3-state Potts model on the kagome lattice, with J₁, J₂, J₃, J₄ and J₅

The infinite kagome lattice consists of the integer points (x, y) with x and y not both even, with metric R² = x² + xy + y². Each site has one of 3 colours s, and H = Σ J δ(sᵢ, sⱼ), counting each pair once, with couplings labelled by symmetry class.

class | R² | example | pairs per site
1 | 1 | (1,0) to (0,1) | 2
2 | 3 | (−1,0) to (0,1) | 2
3 | 4 | (0,1) to (2,1), a site at its midpoint | 2
4 | 7 | (3,0) to (0,1) | 4
5 | 9 | (0,1) to (3,1) | 2

Bound the ground-state energy per site, E₀, for (J₁, J₂, J₃, J₄, J₅) = (−3, 2, 3, 1, 3), (4, 1, 1, −1, 1) and (−3, 1, −1, 1, 1).

With spatial averages P = ⟨δ(sᵢ, sⱼ)⟩, the energy per site is E = 2J₁P₁ + 2J₂P₂ + 2J₃P₃ + 4J₄P₄ + 2J₅P₅. An inequality that holds in every state of a small cluster can be averaged over all the cluster's symmetry images. That makes it a linear constraint on these moments in any configuration, periodic or not. Below, a, b, c, … are the values on a cluster's sites, in order, and brackets give the classes of their pairs. Each step adds a constraint that the last optimum violates, and minimizes E again. The steps were picked from a wider search, with the final certificate known.

For (−3, 2, 3, 1, 3), E = −6P₁ + 4P₂ + 6P₃ + 4P₄ + 6P₅. Term by term, E ≥ −6 at the moments (P₁, P₂, P₃, P₄, P₅) = (1, 0, 0, 0, 0).
On the straight row a (0,1), b (1,1), c (2,1) [ab, bc in class 1; ac in 3], weights 1, −1, 1 give ⟨Σ N²⟩ = 3 − 4P₁ + 2P₃ ≥ 1, or L₁ = 1 − 2P₁ + P₃ ≥ 0. Here N is the total weight of the sites of one colour, and 3 integers with a given sum have the least Σ N² when as equal as possible. It was −1 at the last optimum; now linear programming gives E ≥ −3 at (1/2, 0, 0, 0, 0).
On the 4-site cluster a (1,−1), b (3,0), c (0,1), d (1,2) [ac, cd in 2; bd in 3; ab, bc in 4; ad in 5], unit weights give ⟨Σ N²⟩ = 4 + 4P₂ + 2P₃ + 4P₄ + 2P₅ ≥ 4+1+1, or L₂ = −1 + 2P₂ + P₃ + 2P₄ + P₅ ≥ 0. It was −1; now E ≥ −1 at (1/2, 0, 0, 1/2, 0).
The certificate is E + 1 = 3L₁ + 2L₂ + P₃ + 4P₅, in which no term is negative. From above, a search of periodic cells suggests colour 1 at (1,0), (0,1), (1,1); colour 2 at (3,0), (2,1), (3,1); otherwise colour 3, with periods (2,2), (−2,4) (9-site √3×√3 cell). Per cell 9 of 18, 0 of 18, 0 of 18, 18 of 36 and 0 of 18 pairs are alike, which matches the optimum, so E₀ = −1.
Relative to the ordering energy (a uniformly random configuration’s energy minus this one’s), 14/3 + 1 = 17/3, the gap went 88%, 35%, 0, and dropping one constraint reopens it to 53% (L₁) or 35% (L₂). For general couplings the multipliers are −J₁ on L₁, 2J₄ on L₂, 2J₂ − 4J₄ on P₂, J₁ + 2J₃ − 2J₄ on P₃ and 2J₅ − 2J₄ on P₅. Varying J₃ alone, the proof holds for J₃ ≥ 5/2.

For (4, 1, 1, −1, 1), E = 8P₁ + 2P₂ + 2P₃ − 4P₄ + 2P₅. With L₁ and L₂, E ≥ −4 at (0, 0, 0, 1, 0).
On (−1,−1), (1,0), (0,1) [bc in 1; ab, ac in 4], weights −1, 1, 1 give ⟨Σ N²⟩ = 3 + 2P₁ − 4P₄ ≥ 1, or L₃ = 1 + P₁ − 2P₄ ≥ 0. It was −1; now E ≥ −2 at (0, 0, 0, 1/2, 0).
On a (1,0), b (0,1), c (1,1), d (2,1) [ab, ac, bc, cd in 1; ad in 2; bd in 3], unit weights give ⟨Σ N²⟩ = 4 + 8P₁ + 2P₂ + 2P₃ ≥ 4+1+1, or L₄ = −1 + 4P₁ + P₂ + P₃ ≥ 0. It was −1; now E ≥ −1/2 at (1/4, 0, 0, 5/8, 0).
On (1,−1), (3,0), (0,1) [ac in 2; ab, bc in 4], weights 1, −1, 1 give ⟨Σ N²⟩ = 3 + 2P₂ − 4P₄ ≥ 1, or L₅ = 1 + P₂ − 2P₄ ≥ 0. It was −1/4; now E ≥ −2/5 at (1/5, 1/5, 0, 3/5, 0).
On the straight row a (−1,1), b (0,1), c (1,1), d (2,1) [ab, bc, cd in 1; ac, bd in 3; ad in 5], unit weights give ⟨Σ N²⟩ = 4 + 6P₁ + 4P₃ + 2P₅ ≥ 4+1+1, or L₆ = −1 + 3P₁ + 2P₃ + P₅ ≥ 0. It was −2/5; now E ≥ −2/7 at (1/7, 1/7, 2/7, 4/7, 0).
On a (1,0), b (−1,1), c (0,1), d (2,1) [ac, bc in 1; ab, ad in 2; cd in 3; bd in 5], unit weights give ⟨Σ N²⟩ = 4 + 4P₁ + 4P₂ + 2P₃ + 2P₅ ≥ 4+1+1, or L₇ = −1 + 2P₁ + 2P₂ + P₃ + P₅ ≥ 0. It was −1/7; now E ≥ −2/9 at (1/9, 2/9, 1/3, 5/9, 0).
On a (1,−1), b (1,0), c (−1,1), d (0,1), e (1,1), f (2,1), g (3,1), k (1,2), l (1,3), with [ab] for δ(a, b), add these lines, whose means follow the arrows:
  5([be] + [de] + [ef] + [ek]) + 3([bd] + [fk]) + 2([ab] + [cd] + [fg] + [kl]) → 34P₁
  3([bf] + [dk]) + 2([ad] + [bc] + [fl] + [gk]) → 14P₂
  3([bk] + [df]) + 2([ae] + [ce] + [eg] + [el]) → 14P₃
  2([ak] + [bl] + [cf] + [dg]) → 8P₅
Over 3⁹ states the least sum is 14, so L₈ = −7 + 17P₁ + 7P₂ + 7P₃ + 4P₅ ≥ 0. It was −11/9; now E ≥ 0 at (0, 0, 1, 1/2, 0).
On a (1,−2), b (−1,−1), c (0,−1), d (1,−1), e (2,−1), f (−1,0), g (1,0), k (−2,1), l (−1,1), m (0,1), o (1,1), p (−1,2), add:
  5([cd] + [cf] + [dg] + [fl] + [gm] + [lm]) → 30P₁
  2([ab] + [ae] + [bk] + [eo] + [kp] + [op]) + [cg] + [cl] + [df] + [dm] + [fm] + [gl] → 18P₂
  −2([af] + [ag] + [bd] + [bl] + [ce] + [ck] + [do] + [em] + [fp] + [gp] + [km] + [lo]) → −24P₃
  −5([al] + [am] + [bg] + [bm] + [co] + [cp] + [dk] + [dp] + [ef] + [el] + [fo] + [gk]) → −60P₄
  2([ak] + [ao] + [be] + [bp] + [ep] + [ko]) → 12P₅
Over 3¹² states the least sum is −30, so L₉ = 5 + 5P₁ + 3P₂ − 4P₃ − 10P₄ + 2P₅ ≥ 0. It was −4; now E ≥ 14/109 at (4/109, 50/109, 43/109, 113/218, 11/109).
On the sites of L₉, add:
  10([cd] + [cf] + [dg] + [fl] + [gm] + [lm]) + 9([ac] + [ad] + [bc] + [bf] + [de] + [eg] + [fk] + [go] + [kl] + [lp] + [mo] + [mp]) → 168P₁
  4([ab] + [ae] + [bk] + [eo] + [kp] + [op]) + 2([cg] + [cl] + [df] + [dm] + [fm] + [gl]) → 36P₂
  5([af] + [ag] + [bd] + [bl] + [ce] + [ck] + [do] + [em] + [fp] + [gp] + [km] + [lo]) → 60P₃
  −([al] + [am] + [bg] + [bm] + [co] + [cp] + [dk] + [dp] + [ef] + [el] + [fo] + [gk]) → −12P₄
  4([ak] + [ao] + [be] + [bp] + [ep] + [ko]) → 24P₅
Over 3¹² states the least sum is 48, so L₁₀ = −4 + 14P₁ + 3P₂ + 5P₃ − P₄ + 2P₅ ≥ 0. It was −99/218; now E ≥ 8/45 at (7/45, 16/45, 4/15, 26/45, 0).
The certificate is E − 8/45 = (22/15)L₃ + (2/15)L₈ + (32/405)L₉ + (112/405)L₁₀ + (34/45)P₅. Take colour 1 where 7x + y ≡ 0, 1, 5, 9, 10, 14, 16, 18, 20 mod 24; colour 2 for 3, 7, 11, 15, 19, 23; otherwise colour 3 (36-site cell). Per cell 8 of 72, 32 of 72, 24 of 72, 80 of 144 and 0 of 72 pairs are alike, and the moments are (1/9, 4/9, 1/3, 5/9, 0), so 8/45 ≤ E₀ ≤ 2/9. The gap, (2/15)·(1/3) = 2/45, comes from L₈ = 1/3. The search did not close it.
Relative to the ordering energy, 10/3 − 2/9 = 28/9, the gap went 136%, 71%, 23%, 20%, 16%, 14%, 7.1%, 3.0%, 1.4%, and dropping one constraint widens it to 7.1% (L₃), 3.6% (L₈), 7.1% (L₉) or 3.0% (L₁₀). The simpler choice of colour 1 at (0,−3), (1,−2), (−1,−1), (1,−1), (−1,0), (3,0), (0,1), (3,2), (1,3); colour 2 at (0,−1), (2,−1), (−3,1), (−1,1), (1,1), (3,1), (0,3), (2,3), (1,5), (0,7); otherwise colour 3, with periods (4,−4), (6,4) (30-site cell) has moments (1/10, 7/15, 11/30, 8/15, 1/30), so the certificate's nonzero terms are L₃ = 1/30, L₈ = 2/3, L₉ = 1/6, L₁₀ = 1/6 and P₅ = 1/30, and it lies (22/15)·(1/30) + (2/15)·(2/3) + (32/405)·(1/6) + (112/405)·(1/6) + (34/45)·(1/30) = 2/9 above the lower bound.

For (−3, 1, −1, 1, 1), E = −6P₁ + 2P₂ − 2P₃ + 4P₄ + 2P₅. With L₁ to L₁₀, E ≥ −8 at (1, 0, 1, 0, 0).
On (1,0), (−1,1), (0,1) [ac, bc in 1; ab in 2], weights 1, 1, −1 give ⟨Σ N²⟩ = 3 − 4P₁ + 2P₂ ≥ 1, or L₁₁ = 1 − 2P₁ + P₂ ≥ 0. It was −1; now E ≥ −6 at (1, 1, 1, 0, 0).
On (0,1), (1,1), (3,1) [ab in 1; bc in 3; ac in 5], weights 1, −1, 1 give ⟨Σ N²⟩ = 3 − 2P₁ − 2P₃ + 2P₅ ≥ 1, or L₁₂ = 1 − P₁ − P₃ + P₅ ≥ 0. It was −1; now E ≥ −4 at (1, 1, 1, 0, 1).
On a (2,−1), b (1,0), c (−1,1), d (0,1), e (2,1), f (3,1), g (1,2), k (0,3), add:
  −4([ab] + [bd] + [cd] + [ef] + [eg] + [gk]) → −24P₁
  [bc] + [be] + [dg] + [fg] → 4P₂
  [ad] + [ek] − 4([bg] + [de]) → −6P₃
  4([ac] + [fk]) + 3([ag] + [bk]) + [af] + [ck] → 16P₄
  3([ce] + [df]) → 6P₅
Over 3⁸ states the least sum is −14, so L₁₃ = 7 − 12P₁ + 2P₂ − 3P₃ + 8P₄ + 3P₅ ≥ 0. It was −3; now E ≥ −34/9 at (4/9, 0, 1, 0, 4/9).
On a (2,−1), b (1,0), c (3,0), d (0,1), e (2,1), f (−1,2), g (1,2), k (0,3), add:
  −([ab] + [bd] + [ce] + [df] + [eg] + [gk]) → −6P₁
  [be] + [dg] → 2P₂
  −2([bg] + [de]) → −4P₃
  [ag] + [bk] + [cd] + [ef] → 4P₄
  [af] + [ck] → 2P₅
Over 3⁸ states the least sum is −4, so L₁₄ = 2 − 3P₁ + P₂ − 2P₃ + 2P₄ + P₅ ≥ 0. It was −8/9; now E ≥ −126/37 at (23/37, 9/37, 11/37, 4/37, 0).
On a (2,−1), b (1,0), c (−1,1), d (0,1), e (1,1), f (2,1), g (3,1), k (1,2), l (0,3), add:
  −2([be] + [ek]) − 5([ab] + [bd] + [cd] + [fg] + [fk] + [kl]) → −34P₁
  2([ae] + [bc] + [bf] + [dk] + [el] + [gk]) → 12P₂
  [ad] + [fl] − 2[bk] − 6[df] → −6P₃
  4([ac] + [gl]) + 2([ag] + [ak] + [bl] + [cl]) − ([bg] + [ck]) → 14P₄
  4([cf] + [dg]) → 8P₅
Over 3⁹ states the least sum is −18, so L₁₅ = 9 − 17P₁ + 6P₂ − 3P₃ + 7P₄ + 4P₅ ≥ 0. It was −9/37; now E ≥ −450/133 at (80/133, 36/133, 41/133, 10/133, 0).
On a (1,−1), b (2,−1), c (1,0), d (3,0), e (−1,1), f (0,1), g (2,1), k (3,1), l (−1,2), m (1,2), o (0,3), p (1,3), add:
  2([ab] + [dk] + [el] + [op]) − 3([ac] + [bc] + [dg] + [ef] + [fl] + [gk] + [mo] + [mp]) − 6([cf] + [gm]) → −28P₁
  6([cg] + [fm]) + [af] + [ce] + [gp] + [km] → 16P₂
  [bf] + [cl] + [dm] + [go] − 8([cm] + [fg]) → −12P₃
  3([ad] + [bk] + [bm] + [co] + [df] + [eo] + [gl] + [lp]) + 2([al] + [be] + [dp] + [ko]) − ([ag] + [ck] + [em] + [fp]) → 28P₄
  3([am] + [cp] + [eg] + [fk]) + 2([bl] + [do]) → 16P₅
  2([ae] + [kp]) − ([bg] + [cd] + [fo] + [lm]) → 0, in a further class 3′, with R² = 4
Over 3¹² states the least sum is −12, so L₁₆ = 3 − 7P₁ + 4P₂ − 3P₃ + 7P₄ + 4P₅ ≥ 0. It was −10/19; now E ≥ −496/151 at (102/151, 57/151, 54/151, 25/151, 5/151).
On the sites of L₁₆, add:
  −([ac] + [ef] + [gk] + [mp]) − 3([bc] + [dg] + [fl] + [mo]) − 5([cf] + [gm]) → −26P₁
  2([cg] + [fm]) + [af] + [ce] + [gp] + [km] → 8P₂
  [bf] + [cl] + [dm] + [go] − 4([cm] + [fg]) → −4P₃
  2([bm] + [co] + [df] + [gl]) + [ad] + [bk] + [eo] + [lp] − ([ag] + [ck] + [em] + [fp]) → 8P₄
  3([bl] + [do]) + [am] + [cp] + [eg] + [fk] → 10P₅
Over 3¹² states the least sum is −14, so L₁₇ = 7 − 13P₁ + 4P₂ − 2P₃ + 4P₄ + 5P₅ ≥ 0. It was −24/151; now E ≥ −1264/385 at (258/385, 27/77, 138/385, 1/7, 1/11).
The certificate is E + 1264/385 = (6/35)L₁₃ + (24/77)L₁₄ + (1/11)L₁₅ + (73/385)L₁₆ + (4/385)L₁₇. Take colour 1 at (1,−1), (2,−1), (3,−1), (1,0), (0,1), (1,1), (5,1), (6,1), (5,2); colour 2 at (0,−1), (4,−1), (−1,0), (−3,1), (−1,1), (−3,2), (−3,3), (1,3), (0,5); otherwise colour 3, with periods (2,4), (8,−4) (30-site cell). Per cell 40 of 60, 20 of 60, 22 of 60, 20 of 120 and 8 of 60 pairs are alike, and the moments are (2/3, 1/3, 11/30, 1/6, 2/15), so −1264/385 ≤ E₀ ≤ −47/15. The gap, (6/35)·(3/10) + (24/77)·(1/15) + (1/11)·(4/15) + (73/385)·(4/15) + (4/385)·(4/15) = 173/1155, comes from L₁₃ = 3/10, L₁₄ = 1/15, L₁₅ = 4/15, L₁₆ = 4/15 and L₁₇ = 4/15. The search did not close it.
Relative to the ordering energy, 47/15, the gap went 155%, 91%, 28%, 21%, 8.7%, 8.0%, 4.8%, 4.8%, and dropping one constraint widens it to 6.4% (L₁₃), 11% (L₁₄), 4.9% (L₁₅) or 7.9% (L₁₆). Dropping another loses only 0.053% (L₁₇) of that energy. The simpler choice of colour 1 at (1,0), (0,1), (1,1), (2,1), (1,2); colour 2 at (2,−1), (3,0), (−1,2), (−1,3), (0,3); otherwise colour 3, with periods (4,−4), (2,4) (18-site cell) has moments (2/3, 1/3, 1/3, 1/9, 2/9), so the certificate's nonzero terms are L₁₃ = 2/9, L₁₄ = 1/9, L₁₅ = 1/3, L₁₆ = 1/3 and L₁₇ = 5/9, and it lies (6/35)·(2/9) + (24/77)·(1/9) + (1/11)·(1/3) + (73/385)·(1/3) + (4/385)·(5/9) = 596/3465 above the lower bound.

The searches whose results were kept took 3 s.